Three lower bounds compared for a hindered plane rotor

(a) A plane rotor has H = −d²/dθ² + V with V = −(1/5) cos θ + (1/10) cos 2θ − (1/10) cos 3θ, on 2π-periodic functions and in units of its rotational constant. E₀ is its lowest energy among states odd in θ. Bound E₀ by a solvable potential, by a factorization and by Temple's inequality.
(b) As in (a), with V = −(1/5) cos θ + (1/10) cos 2θ − (1/2) cos 3θ.

Bounds are rounded outwards (lower ones down, upper ones up). Gaps, percentages and ratios of misses come from the rounded numbers as printed.

(a) Writing ψ = f(θ) sin θ turns H into −∇² + V on f, where ∇²f = f″ + 2f′ cot θ, with weight sin²θ, and V gains the constant 1. With c = cos θ ∈ [−1, 1] and the constant 1 included, V = −2c³/5 + c²/5 + c/10 + 9/10.

Without V, level n is n(n + 2). Since
  V − 4/5 = −2c³/5 + c²/5 + c/10 + 1/10 = (1 − c)[(2/5)(c + 1/4)² + 3/40] ≥ 0
min–max gives E₀ ≥ 4/5.

For real W(θ), integrating ‖f′ + Wf‖² by parts gives H = A†A + U, with A = d/dθ + W and U = V + div W − W², where div W = W′ + 2W cot θ. As A†A ≥ 0, E₀ ≥ inf U, and a number lies under U if the difference can be written with no negative term. With W = (bc² + ac) sin θ, U = b²c⁶ + 2abc⁵ + (a² − b²)c⁴ + (−2ab + 5b − 2/5)c³ + (−a² + 4a + 1/5)c² + (1/10 − 2b)c + 9/10 − a, and inf U is largest near a = −0.0293 and b = 0.0704. For W = (3c²/40 − c/40) sin θ,
  div W = 3c³/8 − c²/10 − 3c/20 + 1/40 and W² = −9c⁶/1600 + 3c⁵/800 + c⁴/200 − 3c³/800 + c²/1600
  U = 9c⁶/1600 − 3c⁵/800 − c⁴/200 − 17c³/800 + 159c²/1600 − c/20 + 37/40
  U − 11/12 = (3/40)(c − 1/3)² + c²(1 − c)[(1 − c)[(9/1600)(c + 2/3)² + 3/1600] + 1/50] ≥ 0
so E₀ ≥ 11/12 > 0.91666.

Let E₁ be the next level in this sector. Without V, level n is n(n + 2). Since
  V − 4/5 = −2c³/5 + c²/5 + c/10 + 1/10 = (1 − c)[(2/5)(c + 1/4)² + 3/40] ≥ 0
min–max gives E₁ ≥ 3 + 4/5 = 19/5. If E₁ ≥ ρ, then (H − E₀)(H − ρ) ≥ 0, so a state of mean energy η < ρ and variance σ² gives Temple's bounds η − σ²/(ρ − η) ≤ E₀ ≤ η.

For f = 1, (H − 9/10)f = −2c³/5 + c²/5 + c/10. Averaging over the normalized measure, ⟨cⁿ⁺²⟩/⟨cⁿ⟩ = (n + 1)/(n + 4) and odd moments vanish, so ⟨c²⟩ = 1/4, ⟨c⁴⟩ = 1/8 and ⟨c⁶⟩ = 5/64. Then
  (f, (H − 9/10)f) = ⟨−2c³/5 + c²/5 + c/10⟩ = 1/20
  ‖(H − 9/10)f‖² = ⟨4c⁶/25 − 4c⁵/25 − c⁴/25 + c³/25 + c²/100⟩ = 1/80 − 1/200 + 1/400 = 1/100
so η = 9/10 + 1/20 = 19/20 and σ² = 1/100 − (1/20)² = 3/400. Thus E₀ ≥ 19/20 − (3/400)/(19/5 − 19/20) = 18/19 > 0.94736.

So 0.94736 ≤ E₀ ≤ 0.95000, a gap of 0.23% of the height above the bottom of the well (1.15). Numerically (uncertified) E₀ ≈ 0.948733. On the same scale the lower bounds 0.80000, 0.91666 and 0.94736 miss it by 13%, 2.8% and 0.12%, and the upper by 0.11%. Here Temple's inequality comes 0.032073/0.001373 ≈ 23 times closer than the factorization.

(b) With c = cos θ ∈ [−1, 1] and the constant 1 included, V = −2c³ + c²/5 + 13c/10 + 9/10.

Without V, level n is n(n + 2). Since
  V − 2/5 = −2c³ + c²/5 + 13c/10 + 1/2 = (1 − c)[2(c + 9/20)² + 19/200] ≥ 0
min–max gives E₀ ≥ 2/5.

With W = (bc² + a) sin θ, U = b²c⁶ + (2ab − b²)c⁴ + (5b − 2)c³ + (a² − 2ab + 1/5)c² + (3a − 2b + 13/10)c + 9/10 − a², and inf U is largest near a = −0.131 and b = 0.437. For W = (2c²/5 − 3/20) sin θ,
  div W = 2c³ − 5c/4 and W² = −4c⁶/25 + 7c⁴/25 − 57c²/400 + 9/400
  U = 4c⁶/25 − 7c⁴/25 + 137c²/400 + c/20 + 351/400
  U − 437/500 = (5/28)(c + 7/50)² + (4/25)c²(c² − 7/8)² + 29c²/700 ≥ 0
so E₀ ≥ 437/500 = 0.874.

Without V, level n is n(n + 2). Since
  V − 2/5 = −2c³ + c²/5 + 13c/10 + 1/2 = (1 − c)[2(c + 9/20)² + 19/200] ≥ 0
min–max gives E₁ ≥ 3 + 2/5 = 17/5.

For f = 1, (H − 9/10)f = −2c³ + c²/5 + 13c/10. Averaging over the normalized measure, ⟨cⁿ⁺²⟩/⟨cⁿ⟩ = (n + 1)/(n + 4) and odd moments vanish, so ⟨c²⟩ = 1/4, ⟨c⁴⟩ = 1/8 and ⟨c⁶⟩ = 5/64. Then
  (f, (H − 9/10)f) = ⟨−2c³ + c²/5 + 13c/10⟩ = 1/20
  ‖(H − 9/10)f‖² = ⟨4c⁶ − 4c⁵/5 − 129c⁴/25 + 13c³/25 + 169c²/100⟩ = 5/16 − 129/200 + 169/400 = 9/100
so η = 9/10 + 1/20 = 19/20 and σ² = 9/100 − (1/20)² = 7/80. Thus E₀ ≥ 19/20 − (7/80)/(17/5 − 19/20) = 32/35 > 0.914.

So 0.914 ≤ E₀ ≤ 0.950, a gap of 2.3% of the height above the bottom of the well (1.54). Numerically (uncertified) E₀ ≈ 0.9381. On the same scale the lower bounds 0.400, 0.874 and 0.914 miss it by 35%, 4.2% and 1.6%, and the upper by 0.77%. Here Temple's inequality comes 0.0641/0.0241 ≈ 2.7 times closer than the factorization.